Contact forces on a line: energy bounds for AAB, AAC and AABC with masses 6 : 1 : 1

Particles on a continuous line, at zero total momentum, have H = Σpᵢ²/2mᵢ − Σgᵢⱼ δ(xᵢ − xⱼ), with ħ = 1, masses m_A = 6, m_B = 1 and m_C = 1, and couplings g_AA = 3, g_AB = 4, g_AC = 2 and g_BC = 0. Like particles are bosons. Bound the bottom E of the spectrum of AAB, AAC and AABC, and test its stability.

Bounds given as decimals are rounded outwards (lower ones down, upper ones up), and decimal values of ε down. Percentages come from the printed numbers.

Pairs. If the kinetic energy is shared out as Σaᵢⱼpᵢⱼ², with pᵢⱼ conjugate to xᵢ − xⱼ, each attractive pair contributes at least −g²/4a. With μ the reduced mass, the naive a = 1/[2μ(N − 1)], for N particles, drops the pairs' overall motion, and Hall and Post's a = (mᵢ + mⱼ)/(2μΣm) does not. Their optimized version also mixes spectators' momenta into each pᵢⱼ (particles are numbered alphabetically). Percentages are gaps to the best upper bound, relative to its size.
For AAB, the attractive pairs AA and AB get a = (1/12, 7/24) and E ≥ −27 + 2 × (−96/7) = −381/7 (50%), or a = (2/13, 49/156) and E ≥ −117/8 + 2 × (−624/49) ≥ −40.10 (11%). With p₁₂ = (p₁ − p₂)/2 and p₁₃ = (p₁ − p₃)/2 + (1/3)p₂, the shares can be a = (0.14876, 0.32231), rounded down, and E ≥ −39.95 (10%).
For AAC, the attractive pairs AA and AC get a = (1/12, 7/24) and E ≥ −27 + 2 × (−24/7) = −237/7 (71%), or a = (2/13, 49/156) and E ≥ −117/8 + 2 × (−156/49) ≥ −21.00 (6.2%). With p₁₂ = (p₁ − p₂)/2 and p₁₃ = (p₁ − p₃)/2 + (3/7)p₂, the shares can be a = (0.16369, 0.29126), rounded down, and E ≥ −20.62 (4.3%).
For AABC, the attractive pairs AA, AB and AC get a = (1/18, 7/36, 7/36) and E ≥ −81/2 + 2 × (−144/7) + 2 × (−36/7) = −1287/14 (116%), or a = (1/7, 7/24, 7/24) and E ≥ −63/4 + 2 × (−96/7) + 2 × (−24/7) = −1401/28 (17%). With p₁₂ = (p₁ − p₂)/2, p₁₃ = (p₁ − p₃)/2 + (11/34)p₂ + (73/204)p₄ and p₁₄ = (p₁ − p₄)/2 + (35/79)p₂ + (287/632)p₃, the shares can be a = (0.14452, 0.32568, 0.28589), rounded down, and E ≥ −47.13 (11%).

Orderings. Cut space into the orderings of the particles, and split each contact's g into shares y and y′ for the two orderings that meet there. In one ordering, give the particles numbers u that step up by y from left to right. Completing the squares |∂ᵢΨ + 2mᵢuᵢΨ|², with Σmu shifted to 0, absorbs those shares and leaves the energy ε = −2[Σmu² − (Σmu)²/Σm], so E ≥ min ε. One choice is y = g/2. Another is Barta's, 2mᵢuᵢ = −∂ᵢ ln ψ for ψ = exp(−Σκᵢⱼ|xᵢ − xⱼ|) with κ = μg, and then ε is ψ's local energy. Mirror images are counted together.
For AAB, κ = 9 (AA) and 24/7 (AB).
ordering | ε for y = g/2 | 2mu from ψ | its ε
AAB | −357/13 | −87/7, 39/7, 48/7 | −3819/98
ABA | −96 | −87/7, 0, 87/7 | −2523/98
Halving is limited by ABA, where u = (0, 2, 4) and E ≥ −2[100 − 26²/13] = −96 (165%). Barta's choice is limited by AAB, and gives E ≥ −3819/98 (7.6%).
For AAC, κ = 9 (AA) and 12/7 (AC).
ordering | ε for y = g/2 | 2mu from ψ | its ε
AAC | −249/13 | −75/7, 51/7, 24/7 | −1947/98
ACA | −24 | −75/7, 0, 75/7 | −1875/98
Halving is limited by ACA, where u = (0, 1, 2) and E ≥ −2[25 − 13²/13] = −24 (21%). Barta's choice is limited by AAC, and gives E ≥ −1947/98 (0.51%).
For AABC, κ = 9 (AA), 24/7 (AB), 12/7 (AC) and 0 (BC).
ordering | ε for y = g/2 | 2mu from ψ | its ε
AABC | −276/7 | −99/7, 27/7, 48/7, 24/7 | −4635/98
AACB | −24 | −99/7, 27/7, 24/7, 48/7 | −4635/98
ABAC | −789/7 | −99/7, 0, 75/7, 24/7 | −3147/98
ABCA | −384/7 | −99/7, 0, 0, 99/7 | −3267/98
ACAB | −285/7 | −99/7, 0, 51/7, 48/7 | −4371/98
BAAC | −969/28 | −48/7, −51/7, 75/7, 24/7 | −4251/98
Halving is limited by ABAC, where u = (0, 2, 4, 5) and E ≥ −2[125 − 31²/14] = −789/7 (164%). Barta's choice is limited by AABC, and gives E ≥ −4635/98 (11%).

Best shares. Maximizing min ε, with y + y′ ≥ g at each contact, is a convex problem, whose solution is rounded here. The last column compares its multipliers with the orderings' probabilities in the best one-term trial state shown below, each rounded so that they add up to 1. For AAB:
ordering | y | ε | probability
AAB | 1.5, 2.77 | −36.38 | 0.820 / 0.798
ABA | 1.23, 1.23 | −36.31 | 0.180 / 0.202
So E ≥ −36.38, and with six decimals in y, E ≥ −36.37 (0.41%, 0.04 s).
For AAC:
ordering | y | ε | probability
AAC | 1.5, 1.092 | −19.77 | 0.865 / 0.862
ACA | 0.908, 0.908 | −19.79 | 0.135 / 0.138
So E ≥ −19.79, and with six decimals in y, E ≥ −19.7671 (0.0030%, <0.01 s).
For AABC:
ordering | y | ε | probability
AABC | 1.5, 2.818, −1.533 | −42.76 | 0.251 / 0.234
AACB | 1.5, 1.285, 1.533 | −42.76 | 0.129 / 0.117
ABAC | 1.246, 1.182, 0.787 | −42.80 | 0.146 / 0.171
ABCA | 1.456, 0, 1.213 | −42.80 | 0.034 / 0.041
ACAB | 1.135, 0.715, 2.544 | −42.76 | 0.087 / 0.085
BAAC | 2.754, 1.5, 0.865 | −42.77 | 0.353 / 0.352
So E ≥ −42.80, and with six decimals in y, E ≥ −42.77 (0.30%, 0.03 s).

Upper bounds. The state exp(−Σ c × gap between neighbours) is continuous if each rate c depends only on the two groups that the gap separates, and an ordering then has weight Π1/c, as does its mirror image.
For AAB, ψ has c = 87/7 (A|AB) and 48/7 (B|AA), and the weighted mean of its ε gives E ≤ −36.11. Rates (13, 6.6) give −36.18, and a sum of six such terms gives −36.22 (0.2 s).
For AAC, ψ has c = 75/7 (A|AC) and 24/7 (C|AA), and the weighted mean of its ε gives E ≤ −19.76. A sum of six such terms gives −19.7665 (0.1 s).
For AABC, ψ has c = 99/7 (A|ABC), 48/7 (B|AAC), 24/7 (C|AAB), 72/7 (AA|BC) and 99/7 (AB|AC), and the weighted mean of its ε gives E ≤ −42.52. A sum of six such terms gives −42.64 (2.1 s).

Result. The same method bounds the fragments, whose energies are the break-up thresholds. For AAB, −36.37 ≤ E ≤ −36.22. The thresholds obey E(AA) ≥ −27/2 and E(AB) ≥ −48/7, so AAB is stable by at least 22. For AAC, −19.7671 ≤ E ≤ −19.7665. The thresholds obey E(AA) ≥ −27/2 and E(AC) ≥ −12/7, so AAC is stable by at least 6.2. For AABC, −42.77 ≤ E ≤ −42.64. The thresholds obey E(AAB) ≥ −36.37, E(AAC) ≥ −19.77, E(BC) + E(AA) ≥ −13.50 and E(ABC) ≥ −8.60, and the rest are no lower than the last, so AABC is stable by at least 6.2.